Can HeH₁₂¹³⁺ as a centred cuboctahedron hold together at any size?

Nucleus 1 (charge 2) is at the origin; nuclei 2–13 (charge 1) are a from the origin along the permutations of (±1,±1,0). They are held fixed. An electron in ℝ³, at distances r₁, …, r₁₃ from them, has H = −½Δ − 2/r₁ − 1/r₂ − … − 1/r₁₃ in atomic units. Does its ground energy E(a), plus the nuclear repulsion, ever fall below He⁺'s −2? If the charges are multiplied by t, below which t* does some size fall under the scaled atom's −2t²?

Bounds are rounded outwards (lower ones down, upper ones up), with coefficients of −1/a² rounded up and sizes after "up to" rounded down. The gap comes from the printed bounds.

The point group Oh makes the sites within {2–13} equivalent. The repulsion is u/a with u = 48/1 + 12/1.41 + 24/1.73 + 6/2, which with exact distances is between 73.3 and 73.4. So HeH₁₂¹³⁺ can be bound only where B = a(−2 − E) exceeds u.

Large a. For any vector field F, ‖∇ψ + Fψ‖² ≥ 0 shows that E is above the least value of W = potential + ½div F − ½F². Take F radial, of size Z(1 − r²/(0.5a)²), within 0.5a of each nucleus Z, and zero elsewhere. There the other charges Z′, at distances xa, attract by at most Φ/a + Gr/a², with Φ = Σ Z′/x and G = Σ Z′/(x(x − 0.5)). So W ≥ −Z²/2 − Φ/a − Gr/a² + (Z²r²/2 − 2Zr)/(0.5a)². Minimizing over r leaves −Z²/2 − Φ/a − (2 + 0.25G/Z)²/(0.5a²). Outside, W is harmonic, and it jumps up on leaving a sphere, so it is no lower. With exact distances and Φ and G rounded up, E is above the least of these:
site 1: Φ = 12/1 ≈ 12 and G = 12/(1×0.5) ≈ 24, giving −2 − 12/a − 50/a²;
site 2: Φ = 6/1 + 2/1.41 + 4/1.73 + 1/2 ≈ 10.23 and G = 6/(1×0.5) + 2/(1.41×0.914) + 4/(1.73×1.23) + 1/(2×1.5) ≈ 15.76, giving −0.5 − 10.23/a − 70.6/a².

Small a. E rises with a (Lieb–Simon) from the united atom's −98, so B ≤ u up to a = 73.3/96 ≥ 0.76. Birman–Schwinger floors carry that on. They keep one shell of Sturmians a site, and overstate the attraction by giving all later shells the next one's strength, 1/2:
E(0.76) ≥ −32.1 covers a ≤ 73.3/30.1, so up to 2.4.
From 2.4 on, the large-a formula gives B ≤ 36.1 ≤ 73.3. So no size of this HeH₁₂¹³⁺ is bound. It takes one step with one shell (10 ms) and one step with 2 shells (10 ms).

Charges times t, at size a/t, have t² times the energy and t³ times the repulsion, so t* = sup B/u. (Below it the cluster beats one atom and bare nuclei, though it may still break up in other ways.) The floors below use 20 shells, or where starred Neumann bracketing with a sphere around each nucleus. Between rows E rises, and a²E lies above its chord, being a minimum of functions linear in a. That gives a ceiling on B throughout the stretch from the row before. The last column, from Gaussians, is uncertified.
a | E ≥ | B ≤ | B ≤, throughout | B ≈
0.25 | −38.04 | 9.1 | 9.6 | 9.0
0.5 | −23.48 | 10.8 | 10.8 | 10.7
0.75 | −17.22 | 11.5 | 11.5 | 11.4
1 | −13.73 | 11.8 | 11.8 | 11.7
1.25 | −11.51 | 11.9 | 11.9 | 11.9
1.5 | −9.967 | 12.0 | 12.0 | 11.9
2 | −8.002 | 12.1 | 12.1 | 12.0
2.5 | −6.810 | 12.1 | 12.1 | 12.0
3 | −6.016 | 12.1 | 12.1 | 12.0
4 | −5.033 | 12.2 | 12.3 | 12.0
5 | −4.456 | 12.3 | 12.4 | 12.0
6 | −4.085 | 12.6 | 12.6 | 12.0
7.5 | −3.739 | 13.1 | 13.1 | 12.0
10 | −3.453 | 14.6 | 14.6 | 12.0
12.5 | −3.229* | 15.4 | 15.4 | 12.0
15 | −2.989* | 14.9 | 15.4 | 12.0
Beyond 15, the large-a formula gives B ≤ 15.4. As a → ∞, He⁺'s 1s orbital takes B to its Φ, at least 11.9. The ceiling 15.4 comes from 12.5 ≤ a ≤ 15. So 11.9/73.4 ≤ t* ≤ 15.4/73.3, or t* is in [0.162, 0.211], a gap of 30% of the lower end.